Density-matrix bounds for formyl fluoride (CHOF) along its umbrella motion at C, (8e, 8o)

The model geometry is planar Cs, with these bond lengths in Å: C–F 1.33; C–O 1.18; C–H 1.11. Angles: O–C–F 123°, H–C–F 110°. The three bonds of C make equal angles θ with a plane through it, and are tilted rigidly, at fixed azimuths, to θ = 0°, 10°, 15°, 20°, 25°, 30° and 40°. At each point H is the Coulomb Hamiltonian of 8 electrons in the 8 natural orbitals of a singlet CASSCF/cc-pVDZ solution, with 8 inner orbitals kept full. This finite model is defined by its integrals in double precision, and its lower bounds say nothing about the continuum.

Orbitals at 10° (main atomic weights):
1: σ(C–F, C–O, C–H); C 2s 36%, O 2p 35%
2: σ(C–F, C–O); F 2p 47%, C 2p 27%
3: σ(C–H); C 2p 42%, H 1s 35%
4: π(C–O); O 2p 63%, C 2p 33%
5: π*(C–O); C 2p 54%, O 2p 34%
6: σ*(C–F, C–O, C–H); C 2s 44%, H 1s 22%, F 2p 10%
7: σ*(C–O, C–H); C 2p 43%, O 2p 16%, H 1s 13%, non-valence 12%
8: σ*(C–F, C–H); C 2p 47%, H 1s 17%, non-valence 14%

E(θ) is H's lowest singlet eigenvalue, in millihartree (mEh) from −212.742 hartree. The correlation energy will mean its depth below the restricted Hartree–Fock solution of H that is reached from Φ, the closed-shell determinant of these orbitals with most weight in that state. How do the lower bounds hold up along this path, and do MP2 or coupled cluster fall below them?

Energy bounds are rounded outwards (lower ones down, upper ones up), and MP2, CCSD and CCSD(T) energies towards E. The bounds' gaps, and the percentages that follow, come from the printed numbers.

⟨H⟩ is linear in the one- and two-electron density matrices (the moments), so its minimum under conditions that every state obeys is a lower bound, here certified in interval arithmetic. The minimizing moments are called the optimum. With annihilators a, occupations n = a†a and their total N, ⟨B†B⟩ ≥ 0 for any linear combination B of monomials aa (D), a†a† (Q) or a†a (G). For aaa (T1) or a†aa (T2), the three-electron terms cancel in ⟨B†B + BB†⟩ ≥ 0. The moments are spin-invariant, and obey the sum rules ⟨X(N − 8)⟩ = ⟨XS_z⟩ = 0 for X = 1 or a†a.

Full CI gives the trial state Ψ, which is numerically exact, so the gaps below are the lower bounds' own slack.
θ | natural occupations | weight of Φ | correlation energy | E ≤
0° | 1.98 1.98 1.98 1.94 0.06 0.03 0.02 0.02 | 0.94 | 116 | −133.368
10° | 1.98 1.98 1.98 1.93 0.07 0.02 0.02 0.02 | 0.94 | 118 | −118.874
15° | 1.98 1.98 1.98 1.93 0.08 0.02 0.02 0.02 | 0.93 | 122 | −100.530
20° | 1.99 1.98 1.97 1.91 0.09 0.02 0.02 0.02 | 0.93 | 126 | −74.215
25° | 1.99 1.98 1.97 1.90 0.11 0.02 0.02 0.02 | 0.92 | 132 | −38.782
30° | 1.99 1.98 1.97 1.88 0.12 0.02 0.02 0.02 | 0.91 | 137 | 8.081
40° | 1.99 1.98 1.96 1.88 0.13 0.03 0.03 0.02 | 0.90 | 138 | 156.413

Lower bounds, with each gap as a share of the correlation energy:
θ | DQ | DQG | DQG+T1 | DQG+T1+T2
0° | −469 (289%) | −145.94 (11%) | −136.30 (2.5%) | −133.636 (0.23%)
10° | −458 (287%) | −131.94 (11%) | −122.00 (2.6%) | −119.148 (0.23%)
15° | −444 (282%) | −114.22 (11%) | −103.90 (2.8%) | −100.815 (0.23%)
20° | −425 (278%) | −88.70 (11%) | −77.91 (2.9%) | −74.517 (0.24%)
25° | −401 (274%) | −54.18 (12%) | −42.89 (3.1%) | −39.110 (0.25%)
30° | −371 (277%) | −8.35 (12%) | 3.52 (3.3%) | 7.715 (0.27%)
40° | −282 (318%) | 137.29 (14%) | 150.73 (4.1%) | 155.936 (0.35%)
mean seconds | 1.3 | 1.9 | 3.9 | 44

Next is the DQG optimum, uncertified. An eigenvalue is the least value of a condition's mean square over B with coefficients of norm 1 (– if above −10⁻⁵).
θ | DQG gap | largest difference from Ψ's occupations | T1 eigenvalue | T2 eigenvalue | gap closed by T1
0° | 12.572 | 0.0071 | −0.0062 | −0.010 | 77%
10° | 13.066 | 0.0084 | −0.0065 | −0.010 | 76%
15° | 13.69 | 0.0099 | −0.0067 | −0.010 | 75%
20° | 14.485 | 0.011 | −0.0070 | −0.010 | 74%
25° | 15.398 | 0.013 | −0.0073 | −0.011 | 73%
30° | 16.431 | 0.013 | −0.0076 | −0.011 | 72%
40° | 19.123 | 0.013 | −0.0091 | −0.014 | 70%

At 10°, Ψ has the leading weights |22220000⟩ 0.939, |22202000⟩ 0.025, |21211010⟩ 0.0029 (digits are occupations of that point's natural orbitals, in order). The DQG optimum violates T1, for example on orbitals 1 [σ(C–F, C–O, C–H)], 4 [π(C–O)], 5 [π*(C–O)] and 6 [σ*(C–F, C–O, C–H)]. Take B₁ = a₆↑a₄↑a₁↑ and B₂ = a₅↑a₄↑a₁↑ (braces are anticommutators).
rounded mean of | Ψ | DQG
{B₁†, B₁} = n₁↑n₄↑n₆↑ + (1−n₁↑)(1−n₄↑)(1−n₆↑) = 1 − n₁↑ − n₄↑ − n₆↑ + n₁↑n₄↑ + n₁↑n₆↑ + n₄↑n₆↑ | 0.0070 | 0.0047
{B₂†, B₂} = n₁↑n₄↑n₅↑ + (1−n₁↑)(1−n₄↑)(1−n₅↑) | 0.0013 | 0.0002
{B₁†, B₂} = [n₁↑n₄↑ − (1−n₁↑)(1−n₄↑)]a†₆↑a₅↑ = −(1 − n₁↑ − n₄↑)a†₆↑a₅↑ | −0.0023 | −0.0027
In the last column the cross term's size exceeds the Cauchy–Schwarz limit √(0.0047×0.0002) = 0.0010. For B = B₁ + 2B₂, ⟨B†B + BB†⟩ = 0.0047 + 4×0.0002 − 4×0.0027 = −0.0053, against 0.0030 in Ψ. Alone, this 2×2 block gives E ≥ −131.85, closing 0.7% of the gap.

That optimum also violates T2, for example on orbitals 1 [σ(C–F, C–O, C–H)], 4 [π(C–O)] and 8 [σ*(C–F, C–H)]. Take B₁ = a†₁↓a₈↓a₄↑ and B₂ = a†₄↓a₈↓a₁↑.
rounded mean of | Ψ | DQG
{B₁†, B₁} = (1−n₁↓)n₄↑n₈↓ + n₁↓(1−n₄↑)(1−n₈↓) = n₁↓ − n₁↓n₄↑ − n₁↓n₈↓ + n₄↑n₈↓ | 0.0311 | 0.0343
{B₂†, B₂} = n₁↑(1−n₄↓)n₈↓ + (1−n₁↑)n₄↓(1−n₈↓) | 0.0047 | 0.0005
{B₁†, B₂} = −[n₈↓ + (1−n₈↓)]a†₄↑a†₄↓a₁↓a₁↑ = −a†₄↑a†₄↓a₁↓a₁↑ | −0.0032 | −0.0063
In the last column the cross term's size exceeds the Cauchy–Schwarz limit √(0.0343×0.0005) = 0.0041. For B = B₁ + 4B₂, ⟨B†B + BB†⟩ = 0.0343 + 16×0.0005 − 8×0.0063 = −0.0081, against 0.0807 in Ψ. Alone, this 2×2 block gains next to nothing.

At 40°, where the DQG gap is largest in mEh, Ψ has the leading weights |22220000⟩ 0.905, |22202000⟩ 0.050, |22020200⟩ 0.0048. The DQG optimum violates T1, for example on orbitals 4 [π(C–O)], 5 [π*(C–O)] and 6 [σ*(C–H)]. For B = a₆↑a₅↑a₄↑, {B†, B} = n₄↑n₅↑n₆↑ + (1−n₄↑)(1−n₅↑)(1−n₆↑) = 1 − n₄↑ − n₅↑ − n₆↑ + n₄↑n₅↑ + n₄↑n₆↑ + n₅↑n₆↑ has the mean 0.0010 in Ψ, but −0.0016 in that optimum. Alone, this inequality gives E ≥ 137.36, closing 0.4% of the gap.

That optimum also violates T2, for example on orbitals 1 [σ(C–F, C–O)], 4 [π(C–O)] and 5 [π*(C–O)]. Take B₁ = a†₅↓a₄↑a₁↑, B₂ = a†₄↓a₅↑a₁↑ and B₃ = a†₁↓a₅↑a₄↑.
rounded mean of | Ψ | DQG
{B₁†, B₁} = n₁↑n₄↑(1−n₅↓) + (1−n₁↑)(1−n₄↑)n₅↓ = n₅↓ + n₁↑n₄↑ − n₁↑n₅↓ − n₄↑n₅↓ | 0.9250 | 0.9222
{B₂†, B₂} = n₁↑(1−n₄↓)n₅↑ + (1−n₁↑)n₄↓(1−n₅↑) | 0.0564 | 0.0598
{B₃†, B₃} = (1−n₁↓)n₄↑n₅↑ + n₁↓(1−n₄↑)(1−n₅↑) | 0.0018 | 0.0000
{B₁†, B₂} = −[n₁↑ + (1−n₁↑)]a†₄↑a†₄↓a₅↓a₅↑ = −a†₄↑a†₄↓a₅↓a₅↑ | 0.2180 | 0.2275
{B₁†, B₃} = [n₄↑ + (1−n₄↑)]a†₁↑a†₁↓a₅↓a₅↑ = a†₁↑a†₁↓a₅↓a₅↑ | −0.0070 | −0.0076
{B₂†, B₃} = −[n₅↑ + (1−n₅↑)]a†₁↑a†₁↓a₄↓a₄↑ = −a†₁↑a†₁↓a₄↓a₄↑ | −0.0023 | −0.0042
For B = B₁ − 4B₂ − 8B₃, the last column gives ⟨B†B + BB†⟩ = 0.9222 + 16×0.0598 + 64×0.0000 − 8×0.2275 + 16×0.0076 − 64×0.0042 = −0.0882, against 0.1634 in Ψ. Alone, this 3×3 block gives E ≥ 137.32, closing 0.2% of the gap.

MP2, CCSD (iterated from the CISD amplitudes) and CCSD(T) are floating-point values for the same H, on the restricted Hartree–Fock solution that Φ relaxes to.
θ | HOMO–LUMO gap (hartree) | MP2 | CCSD | CCSD(T)
0° | 0.88 | −108.7 | −132.60 | −133.07
10° | 0.83 | −93.3 | −118.03 | −118.55
15° | 0.78 | −73.9 | −99.59 | −100.17
20° | 0.73 | −46.1 | −73.14 | −73.80
25° | 0.69 | −9.1 | −37.53 | −38.28
30° | 0.66 | 39.1 | 9.56 | 8.68
40° | 0.63 | 187.5 | 158.5 | 157.18
All the values shown lie above the upper bounds, and so above E.

One point's lower bound and another's upper bound enclose E(40°) − E(0°), which the trial energies put at 289.781.
conditions | at least | at most | width over that
DQG | 137.29 − (−133.368) = 270.658 | 156.413 − (−145.94) = 302.353 | 11%
DQG+T1 | 150.73 − (−133.368) = 284.098 | 156.413 − (−136.30) = 292.713 | 3.0%
DQG+T1+T2 | 155.936 − (−133.368) = 289.304 | 156.413 − (−133.636) = 290.049 | 0.26%
DQG proves that 0° is the lowest of these points in this orbital space, whereas DQ cannot rule out 10°, 15°, 20°, 25°, 30° or 40°.